Order of two Bloch levels at Γ in a body-centred cubic lattice with space group Ia3̄

A particle in the infinite continuum has H = −∇² + V, with

V = C₁ − C₂ − 2.5 C₃
C₁ = cos 2x + cos 2y + cos 2z
C₂ = sin 2x cos y sin z + cyclic
C₃ = cos 2x cos 2y cos 2z

Lengths are in units of a/2π and energies of (2πħ/a)²/2m, for a cube of side a. Reciprocal vectors G = (h, j, l) have integer entries with h + j + l even, and |G|² = h² + j² + l².

At Bloch vector k = (0, 0, 0), sector A is even under (x, y, z) → (x, y + π, −z) and (x, −y, −z + π), and odd under (−x, y, z + π). Sector B is even under (−x, −y + π, z), and odd under (y, z + π, −x). Bound their lowest levels, E_A and E_B, and Δ = E_B − E_A. “+ cyclic” adds the two images, under x → y → z → x, of all the terms before it in its sum.

Bounds are rounded outwards (lower ones down, upper ones up), and each term in a sum's upper bound is rounded up. Percentages, and bounds on Δ for this V, come from the printed numbers.

Term by term V ≥ −(1×3 + 1×3 + 2.5×1) = −8.5, and subdividing the cell proves V ≥ v = −3.65.

Sector A has symmetrized waves of kinetic energy 2, 4, 6, …, of which 15 are needed.

function | kinetic energy t | mean square
f₁ = cos y sin z | 2 | 1/4
f₂ = sin 2x | 4 | 1/2
f₃ = cos 2x cos y sin z | 6 | 1/8
f₄ = cos x sin 2y cos z | 6 | 1/8
f₅ = sin x sin y sin 2z | 6 | 1/8
f₆ = sin 2x cos 2y | 8 | 1/4
f₇ = sin 2x cos 2z | 8 | 1/4
f₈ = cos 3y sin z | 10 | 1/4
f₉ = cos y sin 3z | 10 | 1/4
f₁₀ = sin 2x cos 2y cos 2z | 12 | 1/8
f₁₁ = cos 2x cos 3y sin z | 14 | 1/8
f₁₂ = cos 2x cos y sin 3z | 14 | 1/8
f₁₃ = sin x sin 3y sin 2z | 14 | 1/8
f₁₄ = cos x sin 2y cos 3z | 14 | 1/8
f₁₅ = cos 2x cos 3y sin 3z | 22 | 1/8

C₁f₁ = f₃ + (1/2) f₈ + (1/2) f₉
C₂f₁ = (1/4) f₂ + (1/4) f₄ + (1/4) f₅ + (1/4) f₆ − (1/4) f₇ − (1/4) f₁₀ + (1/4) f₁₃ − (1/4) f₁₄
C₃f₁ = −(1/4) f₃ − (1/4) f₁₁ + (1/4) f₁₂ + (1/4) f₁₅
Vf₁ = −0.25 f₂ + 1.625 f₃ − 0.25 f₄ − 0.25 f₅ − 0.25 f₆ + 0.25 f₇ + 0.5 f₈ + 0.5 f₉ + 0.25 f₁₀ + 0.625 f₁₁ − 0.625 f₁₂ − 0.25 f₁₃ + 0.25 f₁₄ − 0.625 f₁₅

So f₁ has energy θ = 2, and squared couplings (after normalization) w₂ = 0.25²×2 = 0.125, w₃ = 1.625²/2 = 1.3203125, w₄ = 0.25²/2 = 0.03125, w₅ = 0.25²/2 = 0.03125, w₆ = 0.25² = 0.0625, w₇ = 0.25² = 0.0625, w₈ = 0.5² = 0.25, w₉ = 0.5² = 0.25, w₁₀ = 0.25²/2 = 0.03125, w₁₁ = 0.625²/2 = 0.1953125, w₁₂ = 0.625²/2 = 0.1953125, w₁₃ = 0.25²/2 = 0.03125, w₁₄ = 0.25²/2 = 0.03125 and w₁₅ = 0.625²/2 = 0.1953125. W = V − v is nonnegative with mean 3.65 in f₁, so Cauchy–Schwarz gives W ≥ |Wf₁⟩⟨Wf₁|/⟨f₁, Wf₁⟩ (Aronszajn). This rank-one term lifts the lowest level of −∇² + v from −1.65 to at least E, for any E between that and the next level, 0.35, at which Σ w/(t + v − E) ≤ 3.65²/(E + 1.65) − 3.65. At E = 0.29 the left side is 0.125/0.06 + 1.3828125/2.06 + 0.125/4.06 + 0.5/6.06 + 0.03125/8.06 + 0.453125/10.06 + 0.1953125/18.06 ≤ 2.084 + 0.672 + 0.031 + 0.083 + 0.004 + 0.046 + 0.011 = 2.931 and the right is at least 3.217, so E_A ≥ 0.29. V averages 0 in f₃, so f₁ + u f₃ has energy (2 + 1.625 u + 3 u²)/(1 + 0.5 u²), and u = −0.38 gives E_A ≤ 1.70.

Sector B starts at t = 2, 6, 10, …, of which eight are needed.

function | t | mean square
g₁ = sin(x + y) + sin(x − y) + cyclic | 2 | 3
g₂ = cos 2x sin y cos z + cyclic | 6 | 3/8
g₃ = sin(3x + y) + sin(3x − y) + cyclic | 10 | 3
g₄ = sin(3x + z) − sin(3x − z) + cyclic | 10 | 3
g₅ = sin 2x sin 2y sin 2z | 12 | 1/8
g₆ = cos 3x cos 2y sin z + cyclic | 14 | 3/8
g₇ = sin 3x cos y cos 2z + cyclic | 14 | 3/8
g₈ = sin 3x cos 3y cos 2z + cyclic | 22 | 3/8

C₁g₁ = 2 g₂ + (1/2) g₃ + (1/2) g₄
C₂g₁ = (1/2) g₁ + (1/4) g₃ − (1/4) g₄ + (3/2) g₅ − (1/2) g₆ − (1/2) g₇
C₃g₁ = −(1/2) g₂ − (1/2) g₆ + (1/2) g₇ + (1/2) g₈
Vg₁ = −0.5 g₁ + 3.25 g₂ + 0.25 g₃ + 0.75 g₄ − 1.5 g₅ + 1.75 g₆ − 0.75 g₇ − 1.25 g₈

Here θ = 2 − 0.5 = 1.5, and w₂ = 3.25²/8 = 1.3203125, w₃ = 0.25² = 0.0625, w₄ = 0.75² = 0.5625, w₅ = 1.5²/24 = 0.09375, w₆ = 1.75²/8 = 0.3828125, w₇ = 0.75²/8 = 0.0703125 and w₈ = 1.25²/8 = 0.1953125. Now W has mean 3.15, and E = 0.73 lies between −1.65 and 2.35. The sum is 1.3203125/1.62 + 0.625/5.62 + 0.09375/7.62 + 0.453125/9.62 + 0.1953125/17.62 ≤ 0.816 + 0.112 + 0.013 + 0.048 + 0.012 = 1.001, against 3.15²/2.38 − 3.15 ≥ 1.019, so E_B ≥ 0.73. V averages 0.25 in g₂, so g₁ + u g₂ has energy (1.5 + 0.8125 u + 0.78125 u²)/(1 + 0.125 u²), and u = −0.65 gives E_B ≤ 1.24.

So far −0.97 ≤ Δ ≤ 0.95, which leaves the order open. Now let P project on a sector's n functions of least kinetic energy, listed above or not. Ritz's upper bound ignores the rest. Schur's lower bound keeps the couplings to them, but lowers V to −3.65 among them. Aronszajn's lowers W = V + 3.65 ≥ 0 to WP(PWP)⁻¹PW, and also bounds the second level, which Temple's inequality needs.

sector | n | Ritz (upper) | Schur | Aronszajn | Temple | (upper − best lower)/splitting | time
A | 1 | 2.00 | 0.21 | 0.29 | no bound | 447% | 5 ms
A | 5 | 1.63 | 1.40 | 1.42 | 0.77 | 55% | 6 ms
A | 16 | 1.506 | 1.486 | 1.487 | 1.362 | 5.0% | 7 ms
A | 39 | 1.49029 | 1.48960 | 1.48961 | 1.48127 | 0.18% | 11 ms
A | 94 | 1.4896793 | 1.4896758 | 1.4896758 | 1.4895956 | 0.00091% | 31 ms
B | 1 | 1.50 | 0.57 | 0.73 | −0.02 | 201% | 5 ms
B | 4 | 1.157 | 1.092 | 1.094 | 1.016 | 16% | 5 ms
B | 9 | 1.121 | 1.104 | 1.104 | 1.062 | 4.4% | 6 ms
B | 20 | 1.10703 | 1.10686 | 1.10686 | 1.10591 | 0.044% | 6 ms
B | 47 | 1.1068790 | 1.1068775 | 1.1068775 | 1.1068624 | 0.00039% | 11 ms

Hence −0.3828018 ≤ Δ ≤ −0.3827968, and B is lower. Among all the levels at this k (uncertified), E_A is shared by bands 6 to 8 and E_B is band 5.

First-order perturbation theory gives Δ = −0.5. Second order gives 2 − 0.125/2 − 1.3828125/4 − 0.125/6 − 0.5/8 − 0.03125/10 − 0.453125/12 − 0.1953125/20 ≈ 1.458 for A, which is provably too low, by about 8.3% of |Δ|. For B it gives 1.5 − 1.3203125/4 − 0.625/8 − 0.09375/10 − 0.453125/12 − 0.1953125/20 ≈ 1.035, which is provably too low, by about 19% of |Δ|.

By Hellmann–Feynman, ⟨C⟩ is a level's slope in that term's amplitude. Every term has mean 0 in f₁. The means in the converged states are uncertified, and the last column is proved.

term | mean in state A | in g₁ | in state B | Δ without the term
C₁ | −0.46 | 0 | −0.43 | [−0.408, −0.407]
C₂ | 0.20 | 1/2 | 0.52 | [−0.000001, 0.000001]
C₃ | 0.12 | 0 | 0.11 | [−0.407, −0.406]